Contact forces on a line: energy bounds for ABC with masses 4 : 1 : 1

Particles on a continuous line, at zero total momentum, have H = Σpᵢ²/2mᵢ − Σgᵢⱼ δ(xᵢ − xⱼ), with ħ = 1, masses m_A = 4, m_B = 1 and m_C = 1, and couplings g_AC = 1, g_BC = 0 and g_AB = 1, 2 or 5. Bound the bottom E of the spectrum of ABC, and test its stability.

Bounds given as decimals are rounded outwards (lower ones down, upper ones up), and decimal values of ε down. Percentages come from the printed numbers.

Pairs. If the kinetic energy is shared out as Σaᵢⱼpᵢⱼ², with pᵢⱼ conjugate to xᵢ − xⱼ, each attractive pair contributes at least −g²/4a. With μ the reduced mass, the naive a = 1/(4μ) drops the pairs' overall motion, and Hall and Post's a = (mᵢ + mⱼ)/(2μΣm) does not. Their optimized version also mixes spectators' momenta into each pᵢⱼ (particles are numbered alphabetically). Percentages are gaps to the best upper bound, relative to its size.
For g_AB = 1, the attractive pairs AB and AC get a = (5/16, 5/16) and E ≥ −4/5 − 4/5 = −8/5 (99%), or a = (25/48, 25/48) and E ≥ −12/25 − 12/25 = −24/25 (19%). With p₁₂ = (p₁ − p₂)/2 + (75/188)p₃ and p₁₃ = (p₁ − p₃)/2 + (75/188)p₂, the shares can be a = (0.6186, 0.6186), rounded down, and E ≥ −0.8083 (0.43%).
For g_AB = 2, the attractive pairs AB and AC get a = (5/16, 5/16) and E ≥ −16/5 − 4/5 = −4 (99%), or a = (25/48, 25/48) and E ≥ −48/25 − 12/25 = −12/5 (19%). With p₁₂ = (p₁ − p₂)/2 + (16/47)p₃ and p₁₃ = (p₁ − p₃)/2 + (82/179)p₂, the shares can be a = (0.6239, 0.6088), rounded down, and E ≥ −2.014 (0.27%).
For g_AB = 5, the attractive pairs AB and AC get a = (5/16, 5/16) and E ≥ −20 − 4/5 = −104/5 (100%), or a = (25/48, 25/48) and E ≥ −12 − 12/25 = −312/25 (20%). With p₁₂ = (p₁ − p₂)/2 + (4/13)p₃ and p₁₃ = (p₁ − p₃)/2 + (143/291)p₂, the shares can be a = (0.6249, 0.5940), rounded down, and E ≥ −10.43 (0.17%).

Orderings. Cut space into the orderings of the particles, and split each contact's g into shares y and y′ for the two orderings that meet there. In one ordering, give the particles numbers u that step up by y from left to right. Completing the squares |∂ᵢΨ + 2mᵢuᵢΨ|², with Σmu shifted to 0, absorbs those shares and leaves the energy ε = −2[Σmu² − (Σmu)²/Σm], so E ≥ min ε. One choice is y = g/2. Another is Barta's, 2mᵢuᵢ = −∂ᵢ ln ψ for ψ = exp(−Σκᵢⱼ|xᵢ − xⱼ|) with κ = μg, and then ε is ψ's local energy. Mirror images are counted together.
For g_AB = 1, κ = 4/5 (AB), 4/5 (AC) and 0 (BC).
ordering | ε for y = g/2 | 2mu from ψ | its ε
ABC | −2/3 | −8/5, 4/5, 4/5 | −24/25
ACB | −2/3 | −8/5, 4/5, 4/5 | −24/25
BAC | −1 | −4/5, 0, 4/5 | −16/25
Halving is limited by BAC, where u = (0, 1/2, 1) and E ≥ −2[2 − 3²/6] = −1 (24%). Barta's choice is limited by ABC, and gives E ≥ −24/25 (19%).
For g_AB = 2, κ = 8/5 (AB), 4/5 (AC) and 0 (BC).
ordering | ε for y = g/2 | 2mu from ψ | its ε
ABC | −8/3 | −12/5, 8/5, 4/5 | −58/25
ACB | −2/3 | −12/5, 4/5, 8/5 | −58/25
BAC | −29/12 | −8/5, 4/5, 4/5 | −42/25
Halving is limited by ABC, where u = (0, 1, 1) and E ≥ −2[2 − 2²/6] = −8/3 (33%). Barta's choice is limited by ABC, and gives E ≥ −58/25 (16%).
For g_AB = 5, κ = 4 (AB), 4/5 (AC) and 0 (BC).
ordering | ε for y = g/2 | 2mu from ψ | its ε
ABC | −50/3 | −24/5, 4, 4/5 | −56/5
ACB | −2/3 | −24/5, 4/5, 4 | −56/5
BAC | −35/3 | −4, 16/5, 4/5 | −48/5
Halving is limited by ABC, where u = (0, 5/2, 5/2) and E ≥ −2[25/2 − 5²/6] = −50/3 (60%). Barta's choice is limited by ABC, and gives E ≥ −56/5 (7.6%).

Best shares. Maximizing min ε, with y + y′ ≥ g at each contact, is a convex problem, whose solution is rounded here. The last column compares its multipliers with the orderings' probabilities in the best one-term trial state, each rounded so that they add up to 1. For g_AB = 1:
ordering | y | ε | probability
ABC | 0.551, 0 | −0.8097 | 0.275 / 0.263
ACB | 0.551, 0 | −0.8097 | 0.275 / 0.262
BAC | 0.449, 0.449 | −0.8065 | 0.450 / 0.475
So E ≥ −0.8097, and with six decimals in y, E ≥ −0.8082 (0.42%, 0.05 s).
For g_AB = 2:
ordering | y | ε | probability
ABC | 1.021, −0.361 | −2.015 | 0.358 / 0.351
ACB | 0.659, 0.361 | −2.010 | 0.183 / 0.174
BAC | 0.979, 0.341 | −2.014 | 0.459 / 0.475
So E ≥ −2.015, and with six decimals in y, E ≥ −2.0132 (0.23%, 0.02 s).
For g_AB = 5:
ordering | y | ε | probability
ABC | 2.504, −1.524 | −10.42 | 0.431 / 0.426
ACB | 0.98, 1.524 | −10.42 | 0.089 / 0.086
BAC | 2.496, 0.02 | −10.42 | 0.480 / 0.488
So E ≥ −10.42, and with six decimals in y, E ≥ −10.4160 (0.034%, 0.01 s).

Upper bounds. The state exp(−Σ c × gap between neighbours) is continuous if each rate c depends only on the two groups that the gap separates, and an ordering then has weight Π1/c, as does its mirror image.
For g_AB = 1, ψ has c = 8/5 (A|BC), 4/5 (B|AC) and 4/5 (C|AB), and the weighted mean of its ε gives E ≤ −4/5. Rates (1.5, 0.83, 0.83) give −0.8023, and a sum of six such terms gives −0.8048 (0.5 s).
For g_AB = 2, ψ has c = 12/5 (A|BC), 8/5 (B|AC) and 4/5 (C|AB), and the weighted mean of its ε gives E ≤ −2. Rates (2.3, 1.7, 0.84) give −2.0041, and a sum of six such terms gives −2.0085 (0.6 s).
For g_AB = 5, ψ has c = 24/5 (A|BC), 4 (B|AC) and 4/5 (C|AB), and the weighted mean of its ε gives E ≤ −52/5. Rates (4.7, 4.1, 0.83) give −10.4095, and a sum of six such terms gives −10.4125 (0.7 s).

Result. The same method bounds the fragments, whose energies are the break-up thresholds. For g_AB = 1, −0.8082 ≤ E ≤ −0.8048. The thresholds obey E(AB) ≥ −2/5, E(AC) ≥ −2/5 and E(BC) ≥ 0, so ABC is stable by at least 0.40. For g_AB = 2, −2.0132 ≤ E ≤ −2.0085. The thresholds obey E(AB) ≥ −8/5, E(AC) ≥ −2/5 and E(BC) ≥ 0, so ABC is stable by at least 0.40. For g_AB = 5, −10.4160 ≤ E ≤ −10.4125. The thresholds obey E(AB) ≥ −10, E(AC) ≥ −2/5 and E(BC) ≥ 0, so ABC is stable by at least 0.41.